A two-dimensional donor with Rashba coupling, in an in-plane Zeeman field

In effective atomic units, H = ½p² + 3(σ_xp_y − σ_yp_x) − 0.1σ_x − 1/r, with Pauli matrices σ. Enclose E, the second level with even parity under x → −x combined with σ_x, in the 2D continuum.

Bounds, including intermediate ones, are rounded outwards (lower ones down, upper ones up), and each ε up to which W ≥ 0 is proved is rounded down. Gaps and percentages come from the printed numbers.

Without the attraction, H₀ has the lowest band ½p² − √((3p_y − 0.1)² + (3p_x)²). At its minimum the spin lies along the field, and the energy is E₀ = −3²/2 − 0.1 = −4.6. Below, a label (m, spin) stands for its normalized projection on the mirror sector, so that m = 0 with ↑ has the spinor (|↑⟩ + |↓⟩)/√2.

Giving 0.09p² to the attraction puts its second level in this sector, n = 3/2, at −(2/9)/0.18. Then the band of H₀ − 0.09p² starts at −3²/1.64 − 0.1 ≥ −5.588. Together, E ≥ −6.823.

To prove E ≥ ε, show that H − ε has at most one negative eigenvalue. For a share t of the kinetic energy, write H − ε = [t(p² + λ²)/2 − 1/r] + W. The bracket is diagonal in the Sturmians, which are Coulomb functions with the common exponent λ and ⟨1/r⟩ = 1. Its entries are tλn − 1, with n = radial nodes + |m| + ½, so only the first few are negative. If W ≥ 0, then W ≥ WP(PWP)⁻¹PW for any projector P (Aronszajn), and with P on a few Sturmians that leaves a finite matrix.

Now P takes all Sturmians with n ≤ N. The upper bound is Rayleigh–Ritz's in the same shells, with its own λ, and both are checked in interval arithmetic.
N | functions | λ | t | lower | upper | gap/binding | seconds, given λ
3/2 | 4 | 3.5 | 0.15 | −6.32 | −0.3 | 5.2 | 0.01
5/2 | 9 | 3.5 | 0.13 | −6.12 | −5.16 | 0.82 | 0.009
9/2 | 25 | 3.5 | 0.112 | −5.859 | −5.668 | 0.16 | 0.01
13/2 | 49 | 3.5 | 0.106 | −5.788 | −5.749 | 0.033 | 0.02
19/2 | 100 | 3.5 | 0.104 | −5.7691 | −5.7660 | 0.0027 | 0.03
27/2 | 196 | 3.5 | 0.104 | −5.767546 | −5.767465 | 6.9e-5 | 0.08
39/2 | 400 | 3.5 | 0.1 | −5.76750548 | −5.76750514 | 2.9e-7 | 0.2
The binding energy obeys 1.16750514 ≤ E₀ − E ≤ 1.16750548, and relative gaps use its lower end. The earlier lower bound falls short of the best upper one by 90% (shared kinetic energy).

Keeping only the lowest angular momenta, at N = 27/2 and the same λ, with t searched afresh:
max abs(m) | its weight in ψ at N = 39/2 (uncertified) | lower | upper
0 | 3.5e-4 | −7.0 | −0.3
1 | 0.5107 | −6.32 | −4.98
2 | 0.4835 | −5.781 | −5.7625
3 | 0.0054 | −5.767567 | −5.767429
4 | 2.8e-5 | −5.767546 | −5.767465

At N = 27/2 and λ = 3.5, a small t leaves more Sturmians with tλn < 1, and a large t makes W ≥ 0 fail sooner:
t | 1/(tλ) | W ≥ 0 is proved up to ε = | lower
0.01 | 28.6 | −4.707 | none found
0.03 | 9.52 | −4.923 | −5.76847
0.06 | 4.76 | −5.255 | −5.76769
0.104 | 2.75 | −5.760 | −5.767546
0.2 | 1.43 | −6.950 | −6.96

The best Ritz function's moments (uncertified) are ⟨1/r⟩ ≈ 1.60, ⟨r⟩ ≈ 0.789, ⟨σ_xp_y − σ_yp_x⟩ ≈ −3.31 and ⟨σ_x⟩ ≈ 0.103.

Other levels, bounded the same way:
sector | level | lower | upper | level − E ≥ | ≤
odd mirror parity | 1 | −8.1278 | −8.1277 | −2.3603 | −2.3601
even mirror parity | 1 | −8.2486 | −8.2485 | −2.4811 | −2.4809

Varying the Zeeman field:
Zeeman field | E₀ | binding at least | at most
0 | −4.5 | 1.2623 | 1.2624
0.05 | −4.55 | 1.2136 | 1.2137
0.1 | −4.6 | 1.1675 | 1.1676
0.2 | −4.7 | 1.0829 | 1.0830
0.4 | −4.9 | 0.9427 | 0.9428